Bounds on H₅³⁺ (regular pentagon, R = 3 bohr) carried over from other molecules

Two electrons move in the continuum around fixed nuclei: H(1), H(2), H(3), H(4) and H(5) go round a regular pentagon of side R, where R = 3. In atomic units Ĥ = h₁ + h₂ + 1/r₁₂, with h = −∇²/2 − 1/r_H(1) − 1/r_H(2) − 1/r_H(3) − 1/r_H(4) − 1/r_H(5). Energies omit the nuclear repulsion, 5·1/3 + 5·1/4.854 ≈ 2.697. The point group is D5h, with H(1) at (2.55, 0, 0) and the others placed by symmetry. How well do certified results for other charges and sizes bound the energy E of its lowest singlet and triplet, with no new integral?

Bounds are rounded outwards (lower ones down, upper ones up), with L/κ and its weighted sum rounded down and the cost of missing charge up. Percentages come from the printed numbers.

Let another molecule have the certified lower bound L, and fit on some of these centres when enlarged κ times. Scaling gives κT − ΣZ/r + 1/r₁₂ ≥ L/κ with its charges Z, where T is the kinetic energy. Averaging over equivalent placings shares those charges out. From a library of solved molecules of comparable charge and size, a linear program picks some, with weights w that use no more repulsion than Ĥ has (Σw ≤ 1), and leave a share t = 1 − Σwκ ≥ 0 of T. If charges totalling z are missing once w is rounded down, they and tT are bounded like a hydrogenic atom, which costs z²/t for singlets and 5z²/(8t) for triplets. Then E is at least Σ wL/κ less that cost. Each row names a molecule, its charges and the centres that it is put on, and κ is the first two centres' distance here over that in the molecule (rounded up if irrational). The linear program is run with molecules of up to two, four and then five centres, and a run is left out if it closes under a tenth of the remaining gap to the direct upper bound below.

singlets of diatomics | L | κ | Z at H(1) | L/κ | w
Li₂⁴⁺ (3, 3) on H(1), H(2) | −10.670 | 3/3 = 1 | 1.2 | −10.670 | 0.468
Be₂⁶⁺ (4, 4) on H(1), H(3) | −18.805 | 4.854102/2.5 ≈ 1.94165 | 1.6 | −9.686 | 0.273
weighted sum |  | 0.99807045 | 0.9984 | −7.6379 | 0.741

With z = 5·0.0016 and t = 0.00192955, E ≥ −7.6379 − 0.0332 = −7.6711.

singlets of up to five centres | L | κ | Z at H(1) | L/κ | w
Be₂⁶⁺ (4, 4) on H(1), H(2) | −18.805 | 3/2.5 = 1.2 | 1.6 | −15.671 | 0.3125
HeH₄⁴⁺ (2, 1, 1, 1, 1) on H(1), H(2), H(3), H(4), H(5) | −6.318 | 3/2 = 1.5 | 1.2 | −4.212 | 5/12
weighted sum |  | 1 | 1 | −6.6522 | 35/48

No charge is missing, so E ≥ −6.6522. From above, the library's best singlet trial function for this shape, that of He₂H₃⁵⁺ (2, 1, 2, 1, 1) on H(1), H(2), H(3), H(4), H(5), with κ = 2, has T ≤ 3.275, 1/r₁₂ ≤ 0.580 and Σ1/r ≥ 2.225 at H(1)/H(3), 1.522 at H(2) and 1.224 at H(4)/H(5), so E ≤ 3.275/2² + (0.580 − 2·2.225 − 1.522 − 2·1.224)/2 ≤ −3.101.

triplets of diatomics | L | κ | Z at H(1) | L/κ | w
Li₂⁴⁺ (3, 3) on H(1), H(2) | −10.670 | 3/3 = 1 | 1.2 | −10.670 | 0.468
Be₂⁶⁺ (4, 4) on H(1), H(3) | −18.805 | 4.854102/2.5 ≈ 1.94165 | 1.6 | −9.686 | 0.273
weighted sum |  | 0.99807045 | 0.9984 | −7.6379 | 0.741

With z = 5·0.0016 and t = 0.00192955, E ≥ −7.6379 − 0.0208 = −7.6587.

triplets of up to five centres | L | κ | Z at H(1) | L/κ | w
Be₂⁶⁺ (4, 4) on H(1), H(2) | −18.805 | 3/2.5 = 1.2 | 1.6 | −15.671 | 0.3125
HeH₄⁴⁺ (2, 1, 1, 1, 1) on H(1), H(2), H(3), H(4), H(5) | −5.961 | 3/2 = 1.5 | 1.2 | −3.974 | 5/12
weighted sum |  | 1 | 1 | −6.5531 | 35/48

No charge is missing, so E ≥ −6.5531. From above, the library's best triplet trial function for this shape, that of He₂H₃⁵⁺ (2, 1, 2, 1, 1) on H(1), H(2), H(3), H(4), H(5), with κ = 2, has T ≤ 4.016, 1/r₁₂ ≤ 0.465 and Σ1/r ≥ 2.387 at H(1)/H(3), 1.419 at H(2) and 1.182 at H(4)/H(5), so E ≤ 4.016/2² + (0.465 − 2·2.387 − 1.419 − 2·1.182)/2 ≤ −3.042.

Solving this system directly shows the losses. In brackets is each bound's distance from the direct upper bound, relative to the ionization energy (the ion's ground energy, from a separate trial function, less this level's upper bound: −1.776 + 3.216 = 1.440 for ¹A₁′, −1.776 + 3.120 = 1.344 for ³E₁′):

spin | direct enclosure | direct, without electron repulsion | carried lower bounds | carried upper bound
singlet | [−3.2165748, −3.2165629] | −3.5528 (23%) | −7.6711 (309%), −6.6522 (239%) | −3.101 (8.0%)
triplet | [−3.1205004, −3.1204734] | −3.3792 (19%) | −7.6587 (338%), −6.5531 (255%) | −3.042 (5.8%)